A correlation in the Ising ferromagnet in a field on the kagome lattice

The infinite kagome lattice has sites A, B and C in each cell (x,y). The bonds are A–B, A–B(−1,0), A–C, A–C(0,−1), B–C, B–C(1,−1) and their translates, where a bare letter means cell 0. Each site has a spin + or −, and δᵢⱼ is 1 for equal spins and 0 otherwise, while uᵢ is 1 for + and 0 for −. The Boltzmann weight has a factor (3/2)^δᵢⱼ for each bond and 2^uᵢ for each site. Up to a shift of the energy's zero, that is H = −ΣJσᵢσⱼ − hΣσᵢ with βJ = 0.203 and βh = 0.347. Bound ⟨δᵢⱼ⟩ on sites A and B, averaged over the lattice's symmetries, in any periodic Gibbs state.

Bounds are rounded outwards (lower ones down, upper ones up), and the gaps between them come from the printed numbers.

Averaging over lattice symmetries keeps a state Gibbs. In a Gibbs state any finite set of free sites has Boltzmann probabilities given its boundary (the Dobrushin–Lanford–Ruelle equations), but the boundary's distribution is unknown. So any quantity's average lies between its least and greatest conditional mean, and terms that average to zero by symmetry may be added to it first. The tables give these conditional means, with one boundary state for each distinct row of means, and in each ⟨X⟩ is the wanted average.

Let site 0 = A be free, with the boundary 1 = B, 2 = B(−1,0), 3 = C, 4 = C(0,−1). Take X = (δ₀₁ + δ₀₂ + δ₀₃ + δ₀₄)/4, Y = u₀, V = (u₁ + u₂ + u₃ + u₄)/4 and W = (δ₁₃ + δ₂₄)/2. By symmetry ⟨Y⟩ = ⟨V⟩ and ⟨X⟩ = ⟨W⟩.
boundary | odds +:− | X | Y | V | W | X + (8/5)(Y − V) | X + (5/7)(Y − V) + (5/13)(X − W)
++++ | 81:8 | 81/89 | 81/89 | 1 | 1 | 341/445 | 0.811
+++− | 9:2 | 29/44 | 9/11 | 3/4 | 1/2 | 0.768 | 0.769
++−− | 2:1 | 1/2 | 2/3 | 1/2 | 0 | 0.767 | 443/546
+−+− | 2:1 | 1/2 | 2/3 | 1/2 | 1 | 0.767 | 0.427
+−−− | 8:9 | 35/68 | 8/17 | 1/4 | 1/2 | 0.868 | 0.678
−−−− | 32:81 | 81/113 | 32/113 | 0 | 1 | 1.170 | 0.810
X + (8/5)(Y − V) is least at ++++, so ⟨X⟩ ≥ 341/445. X + (5/7)(Y − V) + (5/13)(X − W) is greatest at ++−−, so ⟨X⟩ ≤ 443/546.

Let sites 0 = B(−1,0) and 1 = A be free, with the boundary 2 = A(−1,0), 3 = C(−1,0), 4 = C(0,−1), 5 = B, 6 = C. Take X = δ₀₁, Y = (u₀ + u₁)/2, V = (u₂ + u₃ + u₄ + u₅ + u₆)/5 and W = u₄. By symmetry ⟨Y⟩ = ⟨V⟩ and ⟨Y⟩ = ⟨W⟩.
boundary | odds ++:+−:−+:−− | X | Y | V | W | X + (27/34)(Y − V) + (10/81)(Y − W) | X + (19/43)(Y − V) + (1/49)(Y − W)
+++++ | 729:72:72:16 | 745/889 | 801/889 | 1 | 1 | 0.7472 | 0.7923
++++− | 81:18:8:4 | 85/111 | 94/111 | 4/5 | 1 | 0.784 | 0.783
+++−− | 162:81:16:18 | 180/277 | 421/554 | 3/5 | 1 | 0.7472 | 0.716
++−++ | 9:2:2:1 | 5/7 | 11/14 | 4/5 | 0 | 0.800 | 0.724
++−+− | 36:18:8:9 | 45/71 | 49/71 | 3/5 | 0 | 0.791 | 0.688
++−−− | 144:162:32:81 | 225/419 | 241/419 | 2/5 | 0 | 0.7471 | 0.626
+−++− | 9:2:2:1 | 5/7 | 11/14 | 3/5 | 1 | 0.835 | 0.792
+−+−− | 36:18:8:9 | 45/71 | 49/71 | 2/5 | 1 | 0.826 | 0.756
+−−+− | 16:8:8:9 | 25/41 | 24/41 | 2/5 | 0 | 0.829 | 0.704
+−−−− | 64:72:32:81 | 145/249 | 116/249 | 1/5 | 0 | 0.851 | 0.709
−−+−− | 16:8:8:9 | 25/41 | 24/41 | 1/5 | 1 | 0.865 | 0.772
−−−−− | 256:288:288:729 | 0.6310 | 0.3485 | 0 | 0 | 0.951 | 0.792
X + (27/34)(Y − V) + (10/81)(Y − W) is least at ++−−−, so ⟨X⟩ ≥ 0.7471. X + (19/43)(Y − V) + (1/49)(Y − W) is greatest at +++++, so ⟨X⟩ ≤ 0.7923.

Let sites 0 = C(0,−1), 1 = B(−1,0) and 2 = A be free, with the boundary 3 = A(0,−1), 4 = B(0,−1), 5 = A(−1,0), 6 = C(−1,0), 7 = B, 8 = C. Take X = (δ₀₁ + δ₀₂ + δ₁₂)/3, Y = (u₀ + u₁ + u₂)/3, V = (u₃ + u₄ + u₅ + u₆ + u₇ + u₈)/6 and W = (δ₀₃ + δ₀₄ + δ₁₅ + δ₁₆ + δ₂₇ + δ₂₈)/6. By symmetry ⟨Y⟩ = ⟨V⟩ and ⟨X⟩ = ⟨W⟩.
boundary | X | Y | V | W | X + (13/18)(Y − V) − (23/57)(X − W) | X + (1/3)(Y − V) + (5/54)(X − W)
++++++ | 75/91 | 127/143 | 1 | 127/143 | 0.76917 | 0.7810
+++++− | 0.7698 | 0.8434 | 5/6 | 0.7504 | 0.7692 | 0.775
++++−− | 0.686 | 0.774 | 2/3 | 255/364 | 0.7694 | 0.720
+++−+− | 635/879 | 232/293 | 2/3 | 545/879 | 0.771 | 0.774
+++−−− | 0.6516 | 0.7147 | 1/2 | 0.5851 | 0.780 | 0.729
++−−−− | 0.6032 | 0.6301 | 1/3 | 0.5764 | 0.807 | 0.705
+−+−+− | 35/51 | 112/153 | 1/2 | 1/2 | 0.779 | 0.7809
+−+−−− | 0.6344 | 528/817 | 1/3 | 0.4839 | 0.800 | 0.753
+−−−−− | 0.611 | 0.554 | 1/6 | 0.498 | 0.845 | 0.751
−−−−−− | 105/169 | 0.45667 | 0 | 0.54333 | 0.920 | 0.7807
X + (13/18)(Y − V) − (23/57)(X − W) is least at ++++++, so ⟨X⟩ ≥ 0.7691. X + (1/3)(Y − V) + (5/54)(X − W) is greatest at ++++++, so ⟨X⟩ ≤ 0.7810.

Using every such identity gives a linear program for the boundary states' probabilities. Each row below adds one set of free sites, which replaces any that it contains. Gaps are relative to |⟨δᵢⱼ⟩ − 1/2|, the distance from random states, which is 0.271 at the last row's midpoint.
region added | unknowns | ⟨δᵢⱼ⟩ ≥ | ⟨δᵢⱼ⟩ ≤ | gap | time
each single site | 7 | 0.766 | 0.812 | 17% | <0.01 s
B(−1,0), A | 20 | 0.769 | 0.781 | 4.4% | 0.01 s
C(0,−1), B(−1,0), A | 16 | 0.769 | 0.781 | 4.4% | 0.01 s
A, B, A(1,0) | 52 | 0.7698 | 0.7767 | 2.5% | 0.03 s
A, C, B(−1,1), A(0,1) | 128 | 0.7703 | 0.7721 | 0.66% | 0.07 s
B(0,−1), C(0,−1), A(1,−1), A, B | 200 | 0.7703 | 0.7721 | 0.66% | 0.2 s
B(0,−1), C(0,−1), A(1,−1), C(1,−1), A, B | 141 | 0.7703 | 0.7721 | 0.66% | 0.08 s
A, B, C, A(1,0), C(1,0), A(0,1), B(0,1) | 72 | 0.77051 | 0.77134 | 0.31% | 0.1 s
A, B, C, A(1,0), C(1,0), A(0,1), B(0,1), A(1,1) | 76 | 0.77052 | 0.77134 | 0.30% | 0.2 s
A, B, C, A(1,0), B(1,0), C(1,0), A(0,1), B(0,1), C(0,1) | 180 | 0.77061 | 0.77079 | 0.066% | 2 s

In row 8, the range is [0.6256, 0.8077] from one region and its own symmetries alone, [0.7683, 0.7765] with identities between single sites and [0.7705, 0.7714] with those between pairs. The largest shifts, in total variation, that each neighbour alone can cause in a site's distribution sum to as much as 4×10/51 ≈ 0.784, so Dobrushin's criterion proves the Gibbs state unique. With the weight (3/2)^(δᵢⱼ) changed to w^(δᵢⱼ), row 8 gives [0.6144, 0.6146] at w = 8/7, [0.6612, 0.6618] at w = 5/4, [0.9157, 0.9163] at w = 2 and [0.9851, 0.9853] at w = 3.